A pentomino in the magnetic field B = 4

■ · ·
■ ■ ■
■ · ·

These unit squares have the origin at the picture's lower left corner. Bound the lowest eigenvalue λ₁ of the continuum (−i∇ − A)², with curl A = B and hard walls.

Bounds, including that on |A|, are rounded outwards (lower ones down, upper ones up). Percentages come from the printed bounds.

The flux is 4×5/2π = 3.18 quanta. Take A = B(−0.6y + 0.9, 0.4x − 0.3).

hull corner | A/B | squared
(0, 3) | (−0.9, −0.3) | 0.9
(0, 0) | (0.9, −0.3) | 0.9
(1, 0) | (0.9, 0.1) | 0.82
(3, 1) | (0.3, 0.9) | 0.9
(3, 2) | (−0.3, 0.9) | 0.9
(1, 3) | (−0.9, 0.1) | 0.82

So |A| ≤ 0.949B, and by the triangle inequality no √λₙ moves faster than 0.949 per unit of B. If the bound so carried for level n exceeds Ritz value n − 1, Lehmann–Goerisch restores tight lower bounds below n. Each step thus spends at least one level. At B = 0, where Lehmann–Goerisch starts the chain from Liu's bound on a higher level, 8.0630 ≤ λ₁ ≤ 8.0641. Each row carries one bound to the next field, checks it against the Ritz value below it, and encloses λ₁ there.

at the old B | new B | carried bound | Ritz | λ₁
λ₂₂ ≥ 78.12 | 0.3 | (√78.12 − 0.2847)² ≥ 73.16 | λ₂₁ ≤ 69.88 | 8.066 to 8.068
λ₂₁ ≥ 69.20 | 0.32 | (√69.20 − 0.01898)² ≥ 68.88 | λ₂₀ ≤ 66.88 | 8.066 to 8.069
λ₂₀ ≥ 66.18 | 0.44 | (√66.18 − 0.11388)² ≥ 64.34 | λ₁₉ ≤ 63.13 | 8.070 to 8.072
λ₁₉ ≥ 62.56 | 0.5 | (√62.56 − 0.05694)² ≥ 61.66 | λ₁₈ ≤ 60.59 | 8.072 to 8.074
λ₁₇ ≥ 59.51 | 0.88 | (√59.51 − 0.36062)² ≥ 54.07 | λ₁₆ ≤ 53.16 | 8.092 to 8.095
λ₁₆ ≥ 52.68 | 1.08 | (√52.68 − 0.1898)² ≥ 49.96 | λ₁₅ ≤ 49.53 | 8.108 to 8.110
λ₁₄ ≥ 48.94 | 1.24 | (√48.94 − 0.15184)² ≥ 46.83 | λ₁₃ ≤ 46.60 | 8.122 to 8.124
λ₁₃ ≥ 46.21 | 1.34 | (√46.21 − 0.0949)² ≥ 44.92 | λ₁₂ ≤ 44.54 | 8.132 to 8.134
λ₁₂ ≥ 44.30 | 1.46 | (√44.30 − 0.11388)² ≥ 42.79 | λ₁₁ ≤ 42.45 | 8.145 to 8.148
λ₁₁ ≥ 42.18 | 1.62 | (√42.18 − 0.15184)² ≥ 40.23 | λ₁₀ ≤ 39.81 | 8.164 to 8.167
λ₁₀ ≥ 39.42 | 1.82 | (√39.42 − 0.1898)² ≥ 37.07 | λ₉ ≤ 36.78 | 8.191 to 8.193
λ₉ ≥ 36.44 | 1.94 | (√36.44 − 0.11388)² ≥ 35.07 | λ₈ ≤ 34.81 | 8.208 to 8.211
λ₈ ≥ 34.60 | 2.64 | (√34.60 − 0.6643)² ≥ 27.22 | λ₇ ≤ 27.05 | 8.332 to 8.335
λ₇ ≥ 26.85 | 2.78 | (√26.85 − 0.13286)² ≥ 25.49 | λ₆ ≤ 25.25 | 8.362 to 8.364
λ₆ ≥ 25.11 | 3.36 | (√25.11 − 0.55042)² ≥ 19.89 | λ₅ ≤ 19.71 | 8.498 to 8.501
λ₅ ≥ 19.67 | 3.72 | (√19.67 − 0.34164)² ≥ 16.75 | λ₄ ≤ 16.67 | 8.596 to 8.599
λ₄ ≥ 16.59 | 4 | (√16.59 − 0.26572)² ≥ 14.49 | λ₃ ≤ 14.06 | 8.6782 to 8.6811

After 17 steps with 1021 quintic functions (7.5 s), 8.6782 ≤ λ₁ ≤ 8.6811, a width of 0.47% of the magnetic shift, which is about 8.6811 − 8.0630 = 0.6181. Also 12.37 ≤ λ₂ ≤ 12.38 and 14.02 ≤ λ₃ ≤ 14.06. The Landau bound λ₁ ≥ B reaches 46% of λ₁, and the diamagnetic bound, which is the field-free 8.0630, reaches 93%. Uncertified, the field-free state has the position covariance C ≈ [0.139, 0; 0, 0.142], so its shift B² det C/tr C ≈ 1.12 in the best linear gauge is 1.81 times the true one.